The one-dimensional soft-Coulomb model of He–H–H

Four electrons on a continuous line repel by w(r) = 1/√(r² + 2.25), in atomic units. Fixed nuclei of charges 2, 1 and 1 at x = −2.25, 0.75 and 2.25 attract each with v(x) = −2/√((x + 2.25)² + 2.25) − 1/√((x − 0.75)² + 2.25) − 1/√((x − 2.25)² + 2.25). E is the lowest singlet. Nuclear repulsion is not included.

Bounds, including those on v, orbital energies and Onsager's cost, are rounded outwards (lower ones down, upper ones up). Gaps and the percentage recovered come from the printed numbers.

Cutting the line at ±14 with Neumann conditions can only lower E, and v ≥ −0.298 outside. With one, two, three or four electrons out there, their repulsion dropped and the rest bounded as below, the energy is at least −3.632 − 0.298 = −3.930, −2.889 − 2 × 0.298 = −3.485, −1.662 − 3 × 0.298 = −2.556 or −4 × 0.298 = −1.192. So a lower bound for |x| < 14 holds on the whole line, up to −3.930.

At the nuclei, v(−2.25) = −4/3 − 1/√11.25 − 1/√22.5 = −1.842, v(0.75) = −2/√11.25 − 2/3 − 1/√4.5 = −1.734 and v(2.25) = −2/√22.5 − 1/√4.5 − 2/3 = −1.560. Inside the cuts, orbitals 1 to 5 have energies of at least −1.662, −1.425, −1.097, −0.835, −0.635. Dropping w gives E ≥ −2 × 1.662 − 2 × 1.425 = −6.174.

Onsager: w is positive definite, so the four electrons with countercharges 1.6, 0.9 and 0.9 at −2.25, 0.75 and 2.25 have energy ≥ 0, self-terms included. In place of their repulsion, v becomes −0.4/√((x + 2.25)² + 2.25) − 0.1/√((x − 0.75)² + 2.25) − 0.1/√((x − 2.25)² + 2.25), at a cost of ½(4 + 1.6² + 0.9² + 0.9²)w(0) + 0.81w(1.5) + 1.44w(3) + 1.44w(4.5) ≤ 3.842. The new levels inside the cuts give E ≥ −2 × 0.226 − 2 × 0.117 − 3.842 = −4.528, recovering 77% of w's effect (about 2.15).

A preliminary trial state gives E ≤ −4.01. Bazley's inequality w ≥ P[P(w + c)⁻¹P]⁻¹P − c holds for any projection P and shift c > 0. If P keeps the orbital products with energy under the cutoff −4.01 + 6c, all others stay at or above −4.01, and a finite matrix gives the bound. Projected singly, the pairs in the orbitals (1,1,2,2), even or odd under exchange, would trade means for harmonic means:
pair | number | ⟨w⟩ | 1/⟨1/(w + 0.05)⟩ − 0.05
(1,1) even | 1 | 0.478 | 0.433
(1,2) odd | 3 | 0.405 − 0.092 ≈ 0.313 | 0.287
(1,2) even | 1 | 0.405 + 0.092 ≈ 0.497 | 0.453
(2,2) even | 1 | 0.403 | 0.330
First order is about −6.174 + 0.478 + 3 × 0.313 + 0.497 + 0.403 ≈ −3.857. The cutoff −3.71 keeps 239 singlets and gives −4.024. The best trial state's main configurations in the first eight orbitals have these uncertified weights.
orbitals | energy | in that matrix's lowest state | in the best trial state
(1,1,2,2) | −2 × 1.662 − 2 × 1.425 = −6.174 | 0.7190 | 0.7170
(1,1,2,4) | −2 × 1.662 − 1.425 − 0.835 = −5.584 | 0.1266 | 0.1277
(1,2,2,3) | −1.662 − 2 × 1.425 − 1.097 = −5.609 | 0.1101 | 0.1098
(1,1,2,3) | −2 × 1.662 − 1.425 − 1.097 = −5.846 | 0.0164 | 0.0164
(1,1,3,3) | −2 × 1.662 − 2 × 1.097 = −5.518 | 0.0084 | 0.0086
(1,2,3,4) | −1.662 − 1.425 − 1.097 − 0.835 = −5.019 | 0.0043 | 0.0043
(1,2,2,5) | −1.662 − 2 × 1.425 − 0.635 = −5.147 | 0.0038 | 0.0038
all others | – | 0.0114 | 0.0124

Rayleigh–Ritz with walls at ±14 gives upper bounds, and gaps are relative to w's effect, 2.15.
c | cutoff | Neumann states | lower | upper | gap | time
0.05 | −3.71 | 239 | −4.0231 | −4.0201 | 0.14% | 0.11 s
0.2 | −2.81 | 845 | −4.02120 | −4.02044 | 0.035% | 0.40 s
With fewer states, Neumann cuts at ±4 give −4.199 inside but only −5.394 outside, and walls there give −3.697. Neumann cuts at ±8 give −4.023 inside but only −4.177 outside, and walls there give −4.019. Altogether −4.02120 ≤ E ≤ −4.02044.

Moving the three nuclei gives:
spacings | nuclear repulsion | that plus E
2, 0.5 | w(0.5) + 2w(2) + 2w(2.5) = 2.1184 | [−2.3070, −2.3059]
2.5, 1 | w(1) + 2w(2.5) + 2w(3.5) = 1.7659 | [−2.4529, −2.4515]
3, 1.5 | w(1.5) + 2w(3) + 2w(4.5) = 1.489326 | [−2.53188, −2.53111]
3.5, 2 | w(2) + 2w(3.5) + 2w(5.5) = 1.2760 | [−2.5671, −2.5652]
4.5, 3 | w(3) + 2w(4.5) + 2w(7.5) = 0.9813 | [−2.5663, −2.5646]